Uncertainty principles compared for a three-term power-law potential in three dimensions

A particle in three dimensions has H = −∇² + V with V = 4r³ − r² − 6/r (ħ²/2m = 1). E₀ is its lowest energy with angular momentum ℓ = 1. Find which inequalities for the kinetic energy T bound E₀, and how well.

Bounds are rounded outwards (lower ones down, upper ones up). Gaps and percentages come from the rounded numbers as printed.

Writing ψ = rYf(r), with Y a spherical harmonic, makes f a radial function in 5 dimensions, with ∇²f = f″ + 4f′/r and weight r⁴.

The radial field r^q has divergence (q + 4)r^(q − 1), so Cauchy–Schwarz gives 4T⟨r^(2q)⟩ ≥ (q + 4)²⟨r^(q − 1)⟩². The power means ⟨r^k⟩^(1/k) grow with k.

Hardy, q = −1. T ≥ (9/4)⟨1/r²⟩, so H ≥ U = 4r³ − r² − 6/r + 9/(4r²), and
  r²(U + 10/3) = 4r⁵ − r⁴ + 10r²/3 − 6r + 9/4 = r(r − 2/3)²(4r² + 13r/3 + 4) + (182/27)(r − 15/26)² + 1/156 ≥ 0
gives E₀ ≥ −10/3 > −3.34.

Coulomb, q = 0. With s = 1/⟨1/r⟩, T ≥ 4/s². But ⟨r²⟩ ≥ s² points the wrong way for −r², so the minimum of 4s³ − s² − 6/s + 4/s², about 0.1577, is not shown to be a bound.

Heisenberg, q = 1. With s = √⟨r²⟩, T ≥ 25/(4s²). But ⟨1/r⟩ ≥ 1/s points the wrong way for −6/r, so the minimum of 4s³ − s² − 6/s + 25/(4s²), about 3.127, is not shown to be a bound. Numerically it lies above E₀.

Sharing T. A share α holds off the attraction, as αT − 6⟨1/r⟩ ≥ −9/(4α) by q = 0, and the rest uses q = 1, with s = √⟨r²⟩ and T ≥ 25/(4s²). The best share is near 0.54. For α = 1/2 the rest is at least F = 4s³ − s² + 25/(8s²), and
  s²(F − 119/20) = 4s⁵ − s⁴ − 119s²/20 + 25/8 = s(s − 11/12)²(4s² + 19s/3 + 33/4) + (8323/2160)(s − 9/10)² + 17s/4800 + 31/8000 ≥ 0
gives E₀ ≥ −9/2 + 119/20 = 29/20 = 1.45.

Upper bound. The mean energy of any trial state is at least E₀. The state f = e^(−a²r²/2) has ⟨rⁿ⁺²⟩/⟨rⁿ⟩ = (n + 5)/(2a²) and ⟨r⟩ = 8/(3√π·a), and kinetic energy 5a²/2. So ⟨H⟩ = 5a²/2 + 32/(√π·a³) − 5/(2a²) − 8a/√π, which has a minimum near a = 1.79, and a = 7/4 gives E₀ ≤ 245/32 + 2048/(343√π) − 40/49 − 14/√π < 2.31.

So 1.45 ≤ E₀ ≤ 2.31, a gap of 11% of the kinetic energy (8.16). Numerically (uncertified) E₀ ≈ 2.210. On the same scale the lower bounds −3.34 and 1.45 miss it by 68% and 9.3%, and the upper by 1.2%.